Temple's inequality by Wick ordering in three dimensions

A particle in three dimensions has H = −∇² + V with V = 2y⁴ + y²z²/10 + x² + xy + xz/4 + 4y² + 4z² (ħ²/2m = 1). E₀ is its lowest energy. Enclose E₀ from the mean and variance of H in a Gaussian.

Bounds are rounded outwards (lower ones down, upper ones up), and energy variances are rounded up. Gaps and percentages come from the rounded numbers as printed.

The ground state is unchanged by every reversal of coordinates that keeps V; let E₁ be the next such level. With V₀ = 25x²/36 + 4y² + 121z²/36,
  V − V₀ = 2(y² − 1/4)² + y²z²/10 + (11/36)(x + 18y/11 + 9z/22)² + (2/11)(y − 9z/8)² + 103z²/288 − 1/8
V₀'s first such excited state is the one that grows as x² times its Gaussian, at 5/6 + 2 + 11/6 + 5/3 + 5/3 = 8, so E₁ ≥ 8 − 1/8 = 63/8 = ρ. If E₁ ≥ ρ, then (H − E₀)(H − ρ) ≥ 0, so a state of mean energy η < ρ and variance σ² gives Temple's bounds η − σ²/(ρ − η) ≤ E₀ ≤ η.

If a Gaussian φ² gives x the variance α, the Wick powers :x²: = x² − α, :x³: = x³ − 3αx and :x⁴: = x⁴ − 6αx² + 3α² are orthogonal, with ⟨(:xⁿ:)²⟩ = n!αⁿ. Mixed powers are their products. In them, the constant term of Hφ/φ is η and the rest gives σ².

Take φ = e^(−x²/2 − 3y²/2 − z²), with variances (1/2, 1/6, 1/4). Then
  Hφ/φ = 2y⁴ + y²z²/10 + xy + xz/4 − 5y² + 6
    = 2:y⁴: + (1/10):y²z²: + :xy: + (1/4):xz: − (119/40):y²: + (1/60):z²: + 427/80
  σ² = 2²(1/54) + (1/10)²(1/144) + (1/12) + (1/4)²(1/8) + (119/40)²(1/18) + (1/60)²(1/8) ≤ 0.658
with 75% of that from :y²:. So η = 427/80 and E₀ ≥ 427/80 − 0.658/(63/8 − 427/80) = 58907/11600 > 5.078.

Take φ = e^(−x²/2 − 5y²/4 − z²), with variances (1/2, 1/5, 1/4). Then
  Hφ/φ = 2y⁴ + y²z²/10 + xy + xz/4 − 9y²/4 + 11/2
    = 2:y⁴: + (1/10):y²z²: + :xy: + (1/4):xz: + (7/40):y²: + (1/50):z²: + 1059/200
  σ² = 2²(24/625) + (1/10)²(1/100) + (1/10) + (1/4)²(1/8) + (7/40)²(2/25) + (1/50)²(1/8) ≤ 0.265
with 58% of that from :y⁴:. So η = 1059/200 and E₀ ≥ 1059/200 − 0.265/(63/8 − 1059/200) > 5.192.

So 5.192 ≤ E₀ ≤ 5.295, a gap of 2.0% of the zero-point energy. Numerically (uncertified) E₀ ≈ 5.2731. On the same scale the lower bounds 5.078 and 5.192 miss it by 3.7% and 1.5%, and the upper bounds 5.338 and 5.295 by 1.2% and 0.42%.